Rydberg blockade on a 6×2 array, at detuning Δ = 6

12 atoms sit on a square grid of spacing 1:
  1  2
  3  4
  5  6
  7  8
  9 10
 11 12
A radius of 2.1 blockades 34 pairs. No such pair may be doubly excited. In units of half the Rabi frequency, H = −Σ σˣᵢ − Δk on the allowed configurations, where k counts excited atoms and Δ = 6. Bound the lowest energy E₀.

Bounds, including those on Hψ/ψ, ⟨k⟩ and the cliques' levels, are rounded outwards (lower ones down, upper ones up). Widths come from the printed bounds.

Keeping the blockade only inside the cliques {1,2,3,4}, {5,6,7,8}, {9,10,11,12} enlarges the space, which can only lower the energy. Each clique is then a superatom whose drive grows as √size, with lowest level −(6 + √(36 + 4×4))/2 > −6.606, so E₀ ≥ −3×6.606 = −19.818.

Off-diagonal elements are ≤ 0, so E₀ ≥ min Hψ/ψ for any ψ > 0 (Barta). The N(k) configurations with k excitations leave at most F(k) atoms free to be excited. Take ψ = 1.65ᵏ. Then Hψ/ψ (last column) is lowest for an excited set that leaves the most free:
k | N | such a set | its free atoms | F | −k/1.65 − 6k − 1.65F ≥
0 | 1 | {} | {1…12} | 12 | −19.8
1 | 12 | {1} | {6…12} | 7 | −18.16
2 | 32 | {1,6} | {9,11,12} | 3 | −18.17
3 | 12 | {1,6,9} | {} | 0 | −19.82
So this ψ gives E₀ ≥ −19.82. From above, ψ = 5.1ᵏ weights the rows by N×26.01ᵏ ≈ 1, 312, 21,649, 211,155. The unrounded weights give ⟨k⟩ ≥ 2.904, so E₀ ≤ −(6 + 2/5.1)⟨k⟩ ≤ −18.56.

Now let ψ be any function of k. Barta gives E₀ ≥ −19.43 if every ratio r(k) = ψ(k+1)/ψ(k) has F(k)r(k) ≤ 19.43 − 6k − k/r(k−1). Rounding each down:
  r(0) = 19.43/12 → 1.619
  r(1) = (19.43 − 6 − 1/1.619)/7 → 1.83
  r(2) = (19.43 − 12 − 2/1.83)/3 → 2.112
and finally 19.43 − 18 − 3/2.112 ≈ 0.0095 ≥ 0. This is a tridiagonal eigenproblem with squared off-diagonals (k+1)F(k) = 12, 14, 9. Rayleigh's upper bound replaces F(k) by its mean (k+1)N(k+1)/N(k), giving 12, 2²×32/12 ≈ 10.7, 3²×12/32 ≈ 3.38.

Barta's and Rayleigh's bounds, each optimized separately, with parameters counted after symmetry and widths relative to the 0.9204 that driving provably gains below −18:
  ψ(k), from the two tridiagonal eigenvalues (3 parameters): [−19.4221, −18.5921], 90%
  a factor per excited atom (3 parameters): [−19.8167, −18.7878], 112%
  × a function of k (5 parameters): [−19.3048, −18.7969], 55%
  × a factor per free atom (8 parameters): [−18.9417, −18.9160], 2.8%
  × pair factors at distance 2 in the blockade graph (11 parameters): [−18.9232, −18.9194], 0.41%
  eigenvector (all 57 configurations): [−18.9205, −18.9204]

Eigenvectors also give E₀ ≥ −18.2078 at Δ = 5.75 and −19.636 at 6.25. By concavity in Δ, the ground state's ⟨k⟩ lies between 4(18.9204 − 18.2078) = 2.8504 and 4(19.636 − 18.9204) = 2.8624. So a measurement finds one of the 12 maximum independent sets with probability ≥ ⟨k⟩ − 2 ≥ 0.8504 (numerically 0.86).